Spectral gap of a quantum graph with eleven vertices and 18 wires

The wires are AD, BJ, CF, EF, GJ, HI, IK, JK of length 1; AG, BC, CE, CK, DE, HJ of length 2; AB, DG, FH, FI of length 3. The Hamiltonian is −d²/dx², with ψ continuous and outgoing slopes that add up to zero at each vertex, so λ₁ = 0. Bound the gap λ₂. Does an extra wire raise it or lower it?

Bounds are rounded outwards (lower ones down, upper ones up). Percentages and ratios come from the printed bounds.

No single cut disconnects the graph, so rearrangement compares it with a ring of the same length 32: λ₂ ≥ π²/256 ≥ 0.0385.

From above, take ψ linear on each wire, with A = 11, B = 2, C = −4, D = 10, E = −2, F = −6, G = 8, H = −7, I = −7, J = 1, K = −4.

wire | ℓ | ∫ψ′² | ∫ψ | ∫ψ²
AB | 3 | 27 | 39/2 | 147
AD | 1 | 1 | 21/2 | 331/3
AG | 2 | 9/2 | 19 | 182
BC | 2 | 18 | −2 | 8
BJ | 1 | 1 | 3/2 | 7/3
CE | 2 | 2 | −6 | 56/3
CF | 1 | 4 | −5 | 76/3
CK | 2 | 0 | −8 | 32
DE | 2 | 72 | 8 | 56
DG | 3 | 4/3 | 27 | 244
EF | 1 | 16 | −4 | 52/3
FH | 3 | 1/3 | −39/2 | 127
FI | 3 | 1/3 | −39/2 | 127
GJ | 1 | 49 | 9/2 | 73/3
HI | 1 | 0 | −7 | 49
HJ | 2 | 32 | −6 | 86/3
IK | 1 | 9 | −11/2 | 31
JK | 1 | 25 | −3/2 | 13/3
all | 32 | 525/2 | 6 | 3703/3

With its mean removed, λ₂ ≤ (525/2)/(3703/3 − 6²/32) = 6300/29597 ≤ 0.2129.

On all such functions, ∫ψ′² − 0.21∫ψ² has the diagonal (1.413, 1.413, 2.01, 1.413, 1.65, 2.107, 1.413, 1.413, 1.983, 3.15, 2.22) and the off-diagonals −1.035 for ℓ = 1, −0.57 for ℓ = 2 and −0.4383 for ℓ = 3. Of its pivots 1.41, 1.28, 1.76, 0.563, 0.790, −1.23, 1.87, 1.28, 0.776, 2.55, 0.145, one is negative, so these functions' gap exceeds 0.21. The rest of a general ψ vanishes at the vertices, adds its energy without a cross term, and costs at least π²/9. By Cauchy–Schwarz, 1/λ₂ ≤ 1/0.21 + 9/π², so λ₂ ≥ 0.1762. Dividing the wires into equal elements, the same two arguments give:

length | nodes | lower | upper | width/upper | time
1 | 25 | 0.1909 | 0.1947 | 2.0% | 2 ms
1/2 | 57 | 0.19142 | 0.19236 | 0.49% | 4 ms
1/4 | 121 | 0.19155 | 0.19179 | 0.13% | 10 ms
1/8 | 249 | 0.191581 | 0.191640 | 0.031% | 40 ms

On a wire of length ℓ, a solution of energy k² is fixed by its end values, which allows an exact count. The number of levels below k² is Σ⌊kℓ/π⌋ plus the number of negative Gaussian pivots of the vertex matrix with diagonal Σ cot kℓ and off-diagonals −1/sin kℓ.

Here every kℓ is below π, so only the pivots count.

k | pivots, A to K | count
0.43771 | 3.23, 2.90, 4.06, 1.29, 1.84, −2.62, 4.60, 2.89, 1.68, 5.94, 0.00027 | 1
0.43772 | 3.23, 2.90, 4.06, 1.29, 1.84, −2.62, 4.60, 2.89, 1.68, 5.94, −0.0015 | 2

The count alone gives 0.1915900 ≤ λ₂ ≤ 0.1915988, and its lower bound is 5.0 times the first one.

An extra wire adds both a connection and some length. The same count is repeated for four of the 55 pairs of vertices, starting where the trial ψ differs most.

added | ℓ | trial ψ at its vertices | new λ₂ ≥ | new λ₂ ≤ | change of midpoint
AH | 1 | 11, −7 | 0.27700 | 0.27701 | +45%
AH | 3 | 11, −7 | 0.23088 | 0.23089 | +21%
AH | 8 | 11, −7 | 0.14093 | 0.14094 | −26%
CG | 1 | −4, 8 | 0.23000 | 0.23002 | +20%
CG | 3 | −4, 8 | 0.20968 | 0.20969 | +9.4%
CG | 8 | −4, 8 | 0.14897 | 0.14898 | −22%
GJ | 1 | 8, 1 | 0.20882 | 0.20883 | +9.0%
GJ | 3 | 8, 1 | 0.19074 | 0.19075 | −0.44%
GJ | 8 | 8, 1 | 0.12456 | 0.12457 | −35%
HK | 1 | −7, −4 | 0.19001 | 0.19002 | −0.82%
HK | 3 | −7, −4 | 0.17861 | 0.17862 | −6.8%
HK | 8 | −7, −4 | 0.11731 | 0.11732 | −39%

Among these, the largest rise is 45%, for AH of length 1, and the largest fall is 39%, for HK of length 8.